Building the Kantorovich potential of four dipoles on 11 sites of a square lattice

A finite lattice model has four dipoles, at most one per site. The sites are A (0,0), B (1,0), C (2,0), D (0,1), E (1,1), F (2,1), G (0,2), H (1,2), J (2,2), K (0,3), L (1,3):

  A B C
  D E F
  G H J
  K L

The dipolar pair energy 216/r³ is rounded to w = 216, 76, 27, 19, 10, 8, 7, 5 at squared distances r² = 1, 2, 4, 5, 8, 9, 10, 13. The mean occupations are ρ = A 0.5, B 0.9, C 0.5, D 0.4, E 0.5, F 0.3, G 0.2, H 0.2, J 0.2, K 0.1, L 0.2. A plan is a mixture of configurations (lists of occupied sites) with these means, and V is the least mean repulsion of any plan. No quantum state with these occupations has less.

The pair energies are
    B   C   D   E   F   G   H   J   K   L
A 216  27 216  76  19  27  19  10   8   7
B     216  76 216  76  19  27  19   7   8
C          19  76 216  10  19  27   5   7
D             216  27 216  76  19  27  19
E                 216  76 216  76  19  27
F                      19  76 216  10  19
G                         216  27 216  76
H                             216  76 216
J                                  19  76
K                                     216

Given any potential u on the sites, call a configuration's repulsion minus its sum of u its net energy. If c is the lowest of the 330 net energies, averaging gives V ≥ c + Σ u_i ρ_i. Start from the potential of ρ less the one unit of charge nearest the site (its own first), rounded: u = A 243, B 371, C 223, D 241, E 395, F 221, G 92, H 169, J 81, K 32, L 38. The lowest is ACEK, with c = 211 − 243 − 223 − 395 − 32 = −682, so V ≥ −682 + 1006.3 = 324.3.

If every lowest configuration has at most k dipoles in a set S, but ρ(S) > k, raising u on S by δ gains δ(ρ(S) − k), until a fuller configuration ties. Each step scans many sets for an S with a large gain. It lists the configurations that are lowest, then one that ties with them soonest and its present net energy. A site written twice counts double, and is raised by 2δ.
1. S = BE has ρ = 1.4 but gets 1 from ACEK. BEJK has 2 there, at 356 − 371 − 395 − 81 − 32 = −523, so δ = 159. Now u = (243, 530, 223, 241, 554, 221, 92, 169, 81, 32, 38), c = −841, V ≥ 387.9.
2. S = ABCD has ρ = 2.3 but gets at most 2 from ACEK, BEJK. BCDH has 3 there, at 433 − 530 − 223 − 241 − 169 = −730, so δ = 111. Now u = (354, 641, 334, 352, 554, 221, 92, 169, 81, 32, 38), c = −1063, V ≥ 421.2.
3. S = BFGJ has ρ = 1.6 but gets at most 1 from ACEK, BCDH. BCDJ has 2 there, at 376 − 641 − 334 − 352 − 81 = −1032, so δ = 31. Now u = (354, 672, 334, 352, 554, 252, 123, 169, 112, 32, 38), c = −1094, V ≥ 439.8.
4. S = AEFGHJK has ρ = 2 but gets 1 from BCDH, BCDJ. ABCE has 2 there, at 827 − 354 − 672 − 334 − 554 = −1087, so δ = 7. Now u = (361, 672, 334, 352, 561, 259, 130, 176, 119, 39, 38), c = −1101, V ≥ 446.8.
5. S = ABCFGHJKL has ρ = 3.1 but gets 3 from ABCE, BCDH, BCDJ, BDFH. ABFG has 4 there, at 376 − 361 − 672 − 259 − 130 = −1046, so δ = 55. Now u = (416, 727, 389, 352, 561, 314, 185, 231, 174, 94, 93), c = −1266, V ≥ 452.3.
6. S = BCEFGHJKL has ρ = 3.1 but gets 3 from ABCE, ABFG, BCDH, BCDJ, BDFH. BCEG has 4 there, at 613 − 727 − 389 − 561 − 185 = −1249, so δ = 17. Now u = (416, 744, 406, 352, 578, 331, 202, 248, 191, 111, 110), c = −1317, V ≥ 454.
7. S = L has ρ = 0.2 but gets none from ABCE, ABFG, BCDH, BCDJ, BCEG, BDFH. BDFL has 1 there, at 225 − 744 − 352 − 331 − 110 = −1312, so δ = 5. Now u = (416, 744, 406, 352, 578, 331, 202, 248, 191, 111, 115), c = −1317, V ≥ 455.
8. S = ADEGHKL has ρ = 2.1 but gets at most 2 from ABCE, ABFG, BCDH, BCDJ, BCEG, BDFH, BDFL. ABEG has 3 there, at 630 − 416 − 744 − 578 − 202 = −1310, so δ = 7. Now u = (423, 744, 406, 359, 585, 331, 209, 255, 191, 118, 122), c = −1331, V ≥ 455.7.
9. S = JK has ρ = 0.3 but gets none from ABCE, ABEG, ABFG, ACEG, BCDH, BCEG, BDFH, BDFL. ABEJ has 1 there, at 613 − 423 − 744 − 585 − 191 = −1330, so δ = 1. Now u = (423, 744, 406, 359, 585, 331, 209, 255, 192, 119, 122), c = −1331, V ≥ 456.
10. S = K has ρ = 0.1 but gets none from ABCE, ABEG, ABEJ, ABFG, ACEG, BCDH, BCEG, BDFH, BDFL. BDFK has 1 there, at 223 − 744 − 359 − 331 − 119 = −1330, so δ = 1. Now u = (423, 744, 406, 359, 585, 331, 209, 255, 192, 120, 122), c = −1331, V ≥ 456.1.
11. S = ABCCEFFGHHJJKKLL has ρ = 5.1 but gets at most 5 from ABCE, ABEG, ABEJ, ABFG, ACEG, BCDH, BCEG, BDFH, BDFK, BDFL. ACEK has 6 there, at 211 − 423 − 406 − 585 − 120 = −1323, so δ = 8. Now u = (431, 752, 422, 359, 593, 347, 217, 271, 208, 136, 138), c = −1371, V ≥ 456.9.

The lowest configurations can now be mixed into ρ, and such a plan attains the bound:
probability | configuration | repulsion | sum of u
0.2 | ABEJ | 216 + 76 + 10 + 216 + 19 + 76 = 613 | 1984
0.2 | BCDH | 216 + 76 + 27 + 19 + 19 + 76 = 433 | 1804
0.2 | BDFL | 76 + 76 + 8 + 27 + 19 + 19 = 225 | 1596
0.1 | ABCE | 216 + 27 + 76 + 216 + 216 + 76 = 827 | 2198
0.1 | ABFG | 216 + 19 + 27 + 76 + 19 + 19 = 376 | 1747
0.1 | ACEK | 27 + 76 + 8 + 76 + 5 + 19 = 211 | 1582
0.1 | BCEG | 216 + 216 + 19 + 76 + 10 + 76 = 613 | 1984
Hence V = 0.2·613 + 0.2·433 + 0.2·225 + 0.1·827 + 0.1·376 + 0.1·211 + 0.1·613 = 456.9, which is 247.09 below the mean field, Σ_{i<j} w_ij ρ_i ρ_j = 703.99. Relative to that 247.09, the gap was 54% initially, 6.9% after step 3, 1.2% after step 6, 0.36% after step 9 and 0.32% after step 10.

A state with this density exceeds V by its mean net energy above c. The next configurations are ABEK (1 above), ABFH (3 above), BCDJ (6 above), ABEL (7 above), ACEL (7 above) and BCEK (7 above). So any state with this density, quantum or classical, whose repulsion is at most 457 has at least 90% of its probability on the ten lowest ones.